Weighted clusters for the spin-1/2 XXZ model on the rutile net, J = (1, 1), Δ = 0.5

Spins 1/2 sit on the infinite rutile net (six- and three-coordinated sites). Its 3D cell has six sites (A1, A2, B1 to B4), and B3(−1,1,0) is B3 shifted by (−1,1,0) cells. Each cell's twelve bonds form two symmetry classes:
class 1, J₁ = 1: A1–B1, A1–B4, A2–B2, A2–B3(−1,1,0) (making three-site paths)
class 2, J₂ = 1: A1–B2, A1–B2(0,0,−1), A1–B3, A1–B3(0,0,−1), A2–B1(−1,0,0), A2–B1(−1,0,1), A2–B4(0,1,0), A2–B4(0,1,1) (making one-dimensional strands)
H = Σ J (SˣᵢSˣⱼ + SʸᵢSʸⱼ + Δ SᶻᵢSᶻⱼ) counts each bond once, with Δ = 0.5 and ħ = 1. Bound the ground-state energy per site, e.

Bounds are rounded outwards (lower ones down, upper ones up). Unless stated otherwise, gaps and percentages come from the printed numbers.

Let t₁, t₂ be the means of ⟨SˣSˣ + SʸSʸ⟩ over each class and z₁, z₂ those of ⟨SᶻSᶻ⟩ over each class. Then e = (2/3)t₁ + (4/3)t₂ + (1/3)z₁ + (2/3)z₂. One bond splits by its total Sᶻ, with levels −0.625, 0.375, 0.125. Term by term, e ≥ −2 × 0.625 = −1.2500.

Any state bounds e from above. These repeat a unit along the given cell vectors, perhaps with commuting or disjoint gates on top, so that interval arithmetic can evaluate them on the infinite lattice.
optimized unit | repeated by | e ≤
six unentangled spins | (1,0,0) (0,1,0) (0,0,1) | −0.5 + 10⁻⁶
six spins with 12 commuting gates exp(−iθSᶻSᶻ), one a bond, in local axes | (1,0,0) (0,1,0) (0,0,1) | −0.5746
one 12-site cluster | (1,0,1) (1,0,−1) (0,1,1) | −0.5464
one 12-site cluster joined by three 4-site gates | (1,0,0) (0,1,1) (0,1,−1) | −0.5716

For Anderson's cluster bound, spread one cell's total couplings, 4 for t₁, 8 for t₂, 2 for z₁ and 4 for z₂, over the matching terms in a cluster, to make an operator W. Averaged over its symmetry copies, ⟨W⟩ = 6e in the ground state, so e ≥ λ/6 for its lowest eigenvalue λ. The weights can be tuned, and other terms added with weights that cancel over equivalent places, since neither changes that average. These are six of 50 clusters tried with tuned weights, each the best trade-off of bound and simplicity in its size range, except V, picked as a weaker contrast:
I, a class-2 bond with three of its seven neighbours: A1, B2, B3, B1, B4
II, A1 with its six neighbours: A1, B1, B4, B2, B3, B2(0,0,−1), B3(0,0,−1)
III, A1 with its six neighbours and two further sites: A1, B1, B4, B2, B3, B2(0,0,−1), B3(0,0,−1), A2(1,0,0), A2(1,0,−1)
IV, A1 with its six neighbours and five further sites: A1, B1, B4, B2, B3, B2(0,0,−1), B3(0,0,−1), A1(0,0,1), A1(0,0,−1), A2(0,−1,0), A2(0,−1,−1), B1(−1,−1,0)
V, a class-2 square with six of its ten neighbours and two further sites: A1, B2, A1(0,0,1), B3, A2, A2(1,−1,0), B1, B4, B1(0,0,1), B4(0,0,1), A2(1,0,0), A2(0,−1,0)
VI, a class-2 square with eight of its ten neighbours and two further sites: A1, B2, A1(0,0,1), B3, B1, B4, B1(0,0,1), B4(0,0,1), A2(1,0,0), A2(0,−1,0), B2(0,0,1), B2(0,0,−1), B3(0,0,1), B3(0,0,−1)

The table has certified lower bounds on e, with the number of free weights in brackets. The gap is from a row's best bound to the best trial state's energy, relative to that energy's magnitude, 0.5746.
cluster | sites | bonds by class | equal weights | tuned weights | added pair terms | added four-site terms | gap | seconds
I | 5 | 2+2 | −0.6993 | none free | none free | none free | 22% | <0.1
II | 7 | 2+4 | −0.6206 | none free | none free | none free | 8.0% | 0.1
III | 9 | 2+6 | −0.6395 | −0.6157 (4) | −0.6155 (6) | −0.6155 (43) | 7.1% | 0.8
IV | 12 | 2+12 | −0.6919 | −0.6119 (8) | −0.6054 (18) | not run | 5.4% | 4
V | 12 | 6+8 | −0.6957 | −0.6568 (4) | −0.6544 (6) | not run | 14% | 2
VI | 14 | 4+12 | −0.6346 | −0.6072 (4) | −0.6051 (10) | not run | 5.3% | 5
On VI, tuned weights close 46% of the gap from −0.6346 and added pair terms 3.5%. The 9 sites of III beat the 12 of V by 0.0389.

Number the sites of VI from 1 to 14. Each row's terms share its weight evenly.
for | terms | equal weight | mean in a ground state of that W | tuned weight
t₁ | 1–5, 1–6, 3–7, 3–8 | 4 | −0.271 | 4
t₂ | 1–2, 1–4, 2–3, 3–4 | 8/3 | −0.266 | 5.47
t₂ | 1–12, 1–14, 3–11, 3–13 | 8/3 | −0.280 | 2.48
t₂ | 5–9, 6–10, 7–9, 8–10 | 8/3 | −0.331 | 0.05
z₁ | 1–5, 1–6, 3–7, 3–8 | 2 | −0.061 | 2
z₂ | 1–2, 1–4, 2–3, 3–4 | 4/3 | −0.040 | 0.66
z₂ | 1–12, 1–14, 3–11, 3–13 | 4/3 | −0.044 | 2.89
z₂ | 5–9, 6–10, 7–9, 8–10 | 4/3 | −0.114 | 0.45
Equal weights let t₂ be −0.331 on 5–9 but −0.266 on the equivalent 1–2. Tuning gives these two terms the weights 0.013 and 1.4, and both means become −0.276 in a mixture of the tuned W's lowest states. For total Sᶻ = 0, 1, 2, 3, 4, W's lowest levels are −3.6430, −3.6333, −3.5821, −3.4697, −3.2687, and no other sector goes below the least of them. With these rounded weights, interval Cholesky factorization proves W ≥ −3.6430, so e ≥ −0.6072.

That optimum still tells apart operators that the lattice makes equivalent. Added terms equalize the sets (a) and (b) in turn, each the best of up to four tried, using two of the six further free weights.
set | added terms | mean just before its turn | weight
(a) | SˣSˣ + SʸSʸ on 2–5, 2–6, 2–7, 2–8, 4–5, 4–6, 4–7, 4–8 | 0.257 | −1.8
(a) | SˣSˣ + SʸSʸ on 5–12, 5–14, 6–12, 6–14, 7–11, 7–13, 8–11, 8–13 | 0.265 | 1.8
(b) | Sᶻ₂Sᶻ₆, Sᶻ₂Sᶻ₈, Sᶻ₄Sᶻ₆, Sᶻ₄Sᶻ₈, Sᶻ₂Sᶻ₅, Sᶻ₄Sᶻ₅, Sᶻ₂Sᶻ₇, Sᶻ₄Sᶻ₇ | −0.019 | −1.7
(b) | Sᶻ₅Sᶻ₁₂, Sᶻ₅Sᶻ₁₄, Sᶻ₇Sᶻ₁₁, Sᶻ₇Sᶻ₁₃, Sᶻ₈Sᶻ₁₁, Sᶻ₆Sᶻ₁₂, Sᶻ₈Sᶻ₁₃, Sᶻ₆Sᶻ₁₄ | −0.012 | 1.7
The eight earlier weights are now 4, 4.9, 3, 0.1, 2, 1.3, 2.3, 0.4. With this rounding, W ≥ −3.6346, so e ≥ −0.6058, a gain of 0.0014. With unrounded weights, the two steps bring 18% and 82% of the gain. The table's −0.6051 comes from a separate certificate, with all ten free weights tuned to seven decimals.

The best lower bound is the table's entry for VI with added pair terms, whose certificate isn't printed. So −0.6051 ≤ e ≤ −0.5746, which is 0.0746 to 0.1051 below the unentangled state's −0.5. Quantum Monte Carlo on 768 sites at temperature 1/40 gives an uncertified −0.5796 ± 0.0002, 84% of the way from the lower bound to the upper.
uncertified mean | optimum of cluster VI | best trial state | difference × coefficient in e
t₁ | −0.2843 | −0.2650 | 0.0129
t₂ | −0.2760 | −0.2650 | 0.0147
z₁ | −0.0503 | −0.0445 | 0.0019
z₂ | −0.0462 | −0.0445 | 0.0011
The last column adds up to 0.0306, which differs from cluster VI's gap of 0.0305 owing to rounding.

Retuning cluster IV, without added terms, at other values of Δ gives these bounds, beside its uncertified means:
Δ | e ≥ | t₁ | t₂ | z₁ | z₂
−0.1 | −0.5585 | −0.29 | −0.28 | −0.05 | −0.04
0.1 | −0.5752 | −0.29 | −0.28 | −0.05 | −0.04
0.3 | −0.5930 | −0.29 | −0.28 | −0.05 | −0.04
0.7 | −0.6317 | −0.28 | −0.28 | −0.06 | −0.05
0.9 | −0.6533 | −0.28 | −0.27 | −0.06 | −0.06
1.3 | −0.7735 | −0.14 | −0.12 | −0.20 | −0.20
Used as a trial state at another Δ, the original ground state has energy e + ((2/3)z₁ + (4/3)z₂)(Δ − 0.5), which can't be below that row's bound. Since e ≤ −0.5746, Δ = 0.9 gives (2/3)z₁ + (4/3)z₂ ≥ (−0.6533 + 0.5746)/0.4 ≥ −0.197 and Δ = −0.1 gives (2/3)z₁ + (4/3)z₂ ≤ (−0.5585 + 0.5746)/(−0.6) ≤ −0.026.